Delsarte–Yudin and Cohn–Woo three-point bounds for 55 particles on the sphere S⁴ with the logarithmic repulsion −ln r

N = 55 classical particles lie on the unit sphere in ℝ⁵, and r is the chord between two. The energy E sums −ln r over all 1485 pairs, and E₀ is its minimum.

Bounds are rounded outwards (lower ones down, upper ones up). The percentages that pairs and triples leave or close come from the printed bounds.

With t = x·y = 1 − r²/2, a pair has f(t) = −½ ln(2 − 2t). The zonal polynomials of S⁴ are P₁ = t, P₂ = (5t² − 1)/4, P₃ = (7t³ − 3t)/4, P₄ = (21t⁴ − 14t² + 1)/8, P₅ = (33t⁵ − 30t³ + 5t)/8, P₆ = (429t⁶ − 495t⁴ + 135t² − 5)/64, P₇ = (715t⁷ − 1001t⁵ + 385t³ − 35t)/64, … By the addition theorem, each structure factor S_k = 1 + (2/55) Σ_pairs P_k(t) is a sum of squares. For h = Σ c_k P_k,
E = 1512.5 c₀ − 27.5 h(1) + Σ_pairs (f − h) + 27.5 Σ_(k≥1) c_k S_k,
so E₀ ≥ 1512.5 c₀ − 27.5 h(1) if h ≤ f and c₁, c₂, … ≥ 0.

Where should h touch f? The uniform moments are ⟨t^j⟩ = 0, 1/5, 0, 3/35, 0, 1/21, 0, … If S₁ to S_m vanished, a particle's 54 partners would have Σ t^j = 55⟨t^j⟩ − 1 = −1, 10, −1, 26/7, −1, 34/21, −1, … up to j = m. Rule m, the Gauss or Radau quadrature for these sums, puts w partners at each root t of a polynomial. As f's derivatives are nonnegative, its Hermite interpolant there is an h ≤ f. Each has c_k ≥ 0, and proves E₀ ≥ 27.5 Σ w f. The last column is the rule's own 1 + Σ w P_(m+1)(t), which no real configuration can make negative. All entries are calculated from the unrounded t and w.
m | polynomial | t (w) | f(t) | lower bound | S_(m+1)
1 | 54t + 1 | −0.019 (54) | −0.3557 | −528.3 | −12
2 | (t + 1)(53t − 9) | −1 (8.69), 0.170 (45.31) | −0.6931, −0.2535 | −481.6 | −13
3 | 49t² + 4t − 9 | −0.471 (25.6), 0.390 (28.4) | −0.5397, −0.09968 | −457.79 | −4.7
4 | (t + 1)(63t² − 10t − 9) | −1 (2.41), −0.307 (29.28), 0.466 (22.32) | −0.6931, −0.4804, −0.03329 | −453.07 | −4.1
5 | 49t³ + 14t² − 17t − 2 | −0.699 (10.11), −0.111 (26.67), 0.524 (17.22) | −0.6115, −0.3994, 0.02498 | −451.029 | −0.57
6 | (t + 1)(105t³ + 21t² − 35t − 3) | −1 (0.42), −0.647 (11.26), −0.083 (25.65), 0.530 (16.67) | −0.6931, −0.5960, −0.3866, 0.03120 | −450.906 | 2.7
At m = 7, 21t⁴ + 84t³ + 14t² − 28t − 3 has a root outside (−1, 1). Rule 6 has S₈ = 3.9, S₉ = −1.5, S₁₀ = 0.088, S₁₁ = 1.3, S₁₂ = 1.5. Imposing S_k ≥ 0 up to k = 22 gives −450.867.

For an explicit h of degree 6, round the nodes to −1, −0.6, −0.6, −0.1, −0.1, 0.5, 0.5 (doubled where h is tangent). Calculated unrounded and shown to 6 decimals, f's divided differences are
order 0: −0.693147, −0.581575, −0.581575, −0.394229, −0.394229, 0, 0
order 1: 0.278929, 0.3125, 0.374693, 0.454545, 0.657048, 1
order 2: 0.083926, 0.124387, 0.159704, 0.337504, 0.571587
order 3: 0.044956, 0.070634, 0.161636, 0.390138
order 4: 0.028531, 0.082729, 0.207729
order 5: 0.036132, 0.113636
order 6: 0.05167
h = −0.693147 + 0.278929(t + 1) + 0.083926(t + 1)(t + 0.6) + 0.044956(t + 1)(t + 0.6)² + 0.028531(t + 1)(t + 0.6)²(t + 0.1) + 0.036132(t + 1)(t + 0.6)²(t + 0.1)² + 0.05167(t + 1)(t + 0.6)²(t + 0.1)²(t − 0.5)
= −0.346614 + 0.499153t + 0.245288t² + 0.167134t³ + 0.1571t⁴ + 0.134304t⁵ + 0.05167t⁶
= −0.28163 + 0.602759 P₁ + 0.298806 P₂ + 0.165274 P₃ + 0.08256 P₄ + 0.032559 P₅ + 0.007708 P₆.
Here f − h = (t + 1)(t + 0.6)²(t + 0.1)²(t − 0.5)² f⁽⁷⁾(ξ)/5040 ≥ 0, h(1) = 0.908036 and E₀ ≥ −450.94.

Could real particles follow rule 6? Call its shells A, B, C, D. The polynomials ℓ_a = Σ ℓ_ak P_k that are 1 on shell a and 0 on the others are −0.0231 − 0.1923 P₁ − 0.3231 P₂ − 1.1538 P₃, 0.2836 − 0.267 P₁ + 1.8886 P₂ + 2.4392 P₃, 0.3776 − 0.6379 P₁ − 2.8179 P₂ − 1.8024 P₃, 0.3618 + 1.0972 P₁ + 1.2524 P₂ + 0.517 P₃. Sums of their products would be uniform averages, so a pair in shell c, at t, would carry 55 Σ ℓ_ak ℓ_bk P_k(t)/n_k − ℓ_a(1)δ_bc − ℓ_b(1)δ_ac triangles with the other sides a and b, where n_k = 1, 5, 14, 30 counts harmonics. The table uses the unrounded t and ℓ, and takes each triangle on one of its sides.
ab on c | Gram determinant | count
AA on A | −4 | 0.976
AB on A | −2.712 | −2.506
AC on A | −1.174 | 2.816
AD on A | −0.221 | −1.863
BB on A | −1.674 | 6.744
BC on A | −0.533 | −8.83
BD on A | −0.014 | 15.848
CC on A | −0.028 | 28.605
CD on A | −0.2 | 3.058
DD on A | −1.125 | −0.37
BB on B | −0.797 | −0.82
BC on B | 0.086 | 3.755
BD on B | 0.326 | 7.066
CC on B | 0.559 | 13.536
CD on B | 0.35 | 8.689
DD on B | −0.345 | 0.323
CC on C | 0.978 | 10.068
CD on C | 0.712 | 8.168
DD on C | 0.384 | 4.642
DD on D | 0.455 | 8.325
The count is negative for AB on A, AD on A, BC on A, DD on A and BB on B. The count is positive, although a negative determinant forbids the triangle, for AA on A, AC on A, BB on A, BD on A, CC on A, CD on A and DD on B.

For three distinct particles x, y, z let u = x·y, v = x·z, p = y·z − uv and q = (1 − u²)(1 − v²). The zonal polynomials of the azimuths about x become Q₀ = 1, Q₁ = p, Q₂ = (4p² − q)/3, Q₃ = 2p³ − pq, Q₄ = (16p⁴ − 12p²q + q²)/5, Q₅ = (16p⁵ − 16p³q + 3pq²)/3, … Averaged over triples, M_k[i, j] = 53⟨u^i v^j Q_k⟩ + ⟨u^(i+j) (1 − u²)^k⟩ is positive semidefinite, by the same addition theorem, and the Gram determinant requires q ≥ p². A semidefinite program adds this up to total degree D, and interval arithmetic verifies its bound.
D | moments | nearest shells t (w) with w > 0.06, uncertified | lower bound | seconds
12 | 101 | …, −0.61 (3.6), −0.34 (7.8), −0.04 (20.9), 0.53 (16.2), 0.61 (0.2) | −450.861 | 1.7
14 | 146 | …, −0.27 (10.6), −0.02 (16.9), 0.2 (0.9), 0.53 (15.6), 0.61 (0.4) | −450.838 | 2.3
16 | 203 | …, −0.38 (6.3), −0.13 (13.7), 0.05 (9.7), 0.42 (0.7), 0.54 (15.3) | −450.812 | 19

The best of 1000 numerical descents has, numerically, 28 kinds of site, with t from −0.926 to 0.649. Its verified energy gives −450.812 ≤ E₀ ≤ −450.598. Random positions average −410.57, so the correlation energy (the amount that the upper bound saves) is 40.03. Pairs alone leave 0.67% of the correlation energy. Triples close 2.2% of that at D = 12, 10.8% at D = 14 and 20.4% at D = 16, leaving 0.53%.

At D = 16 the gain over pairs (uncertified) falls to 94% without q ≥ p², 95% without M₀, 36% without M₁, 70% without M₂, 56% without M₃, 84% without M₄ and 88% without M₅. These tests don't cover the other constraints. S₁ to S₁₀ are 0, 0, 0, 0, 0.00044, 0.081, 3.2, 2.1, 0.23, 0.25 in the relaxed optimum (where 0 means under 10⁻⁴) and 0, 0.00019, 0.0011, 0.0049, 0.023, 0.37, 3.0, 1.6, 0.33, 0.79 in the trial. On the trial, the certificate's slack comes from penalized triangles (46%), M₅ (15%), M₄ (14%), M₂ (10%), M₃ (8%) and smaller terms (7%). No pair's slack can exceed the gap, so interval bounds on it show that a ground state has every r ≥ 0.23.